Ground state of 8 logarithmic charges on the interval (0, 1) beside 2 fixed charges

8 classical unit charges move on the interval (0, 1), with the pair energy −ln|x − x′|. Each also has the energy U(x) = −(1/2) ln|x| − (3/2) ln|x − 1|, from a charge 1/2 fixed at 0 and a charge 3/2 fixed at 1. Find the lowest energy E₀, and how close small clusters come to it from below.

Bounds are rounded outwards (lower ones down, upper ones up). Gaps come from the printed bounds.

With the order fixed, every term is convex, so the energy lies above its tangent plane and a stationary point is that sector's minimum. Following Stieltjes, let y = Π(x − x_i). The force on x_i from the other mobile charges is y″/(2y′), and must equal U′ = −(1/2)/x − (3/2)/(x − 1). So (x² − x)y″ + (4x − 1)y′ vanishes at all 8 zeros of y, and is a multiple of y. The leading power fixes the factor as 88.

The operator acts as x ↦ 4x − 1, x² ↦ 10x² − 4x, x³ ↦ 18x³ − 9x², x⁴ ↦ 28x⁴ − 16x³, x⁵ ↦ 40x⁵ − 25x⁴, x⁶ ↦ 54x⁶ − 36x⁵, x⁷ ↦ 70x⁷ − 49x⁶, x⁸ ↦ 88x⁸ − 64x⁷. Matching powers from the top, each coefficient is the one before times −32/9, −49/34, −3/4, −5/12, −8/35, −3/26, −1/21, −1/88, so y is proportional to the shifted Jacobi polynomial 43758x⁸ − 155584x⁷ + 224224x⁶ − 168168x⁵ + 70070x⁴ − 16016x³ + 1848x² − 88x + 1, with zeros at 0.016, 0.083, 0.195, 0.342, 0.506, 0.67, 0.816, 0.929.

The energy needs only symmetric functions. The discriminant Π(x_i − x_j)² is 2¹²·3⁻¹⁶·5⁷·7⁷·11⁻⁷·13⁻⁹·17⁻¹³, while |y(0)| = 2⁻¹·3⁻²·11⁻¹·13⁻¹·17⁻¹ and |y(1)| = 2⁻¹·5·11⁻¹·13⁻¹·17⁻¹. So
E₀ = −4 ln 2 + 9 ln 3 − 5 ln 5 − 3.5 ln 7 + 5.5 ln 11 + 6.5 ln 13 + 8.5 ln 17,
which lies between 46.199955 and 46.199956.

Cluster bounds, for comparison. Averaging over all subsets of m charges, E is 56/(m(m − 1)) times the mean energy of a subset in the weaker field tU, with t = (m − 1)/7. The same equation gives a subset's minimum. The last column is the gap per pair, relative to the unit coupling.
m | t | polynomial | best positions | minimum | factor | lower bound | gap
2 | 1/7 | 99x² − 88x + 4 | 0.048, 0.841 | 0.86578 | 28 | 24.241 | 78%
3 | 2/7 | 957x³ − 1276x² + 396x − 12 | 0.034, 0.421, 0.879 | 3.67785 | 28/3 | 34.326 | 42%
4 | 3/7 | 4653x⁴ − 8272x³ + 4488x² − 748x + 17 | 0.027, 0.252, 0.601, 0.898 | 8.35245 | 14/3 | 38.978 | 26%
5 | 4/7 | 57681x⁵ − 128180x⁴ + 98600x³ − 30600x² + 3300x − 60 | 0.023, 0.173, 0.422, 0.695, 0.91 | 14.92252 | 14/5 | 41.783 | 16%
6 | 5/7 | … | 0.02, 0.128, 0.313, 0.536, 0.752, 0.918 | 23.41071 | 28/15 | 43.699 | 8.9%
7 | 6/7 | … | 0.018, 0.101, 0.243, 0.422, 0.614, 0.789, 0.924 | 33.83271 | 4/3 | 45.110 | 3.9%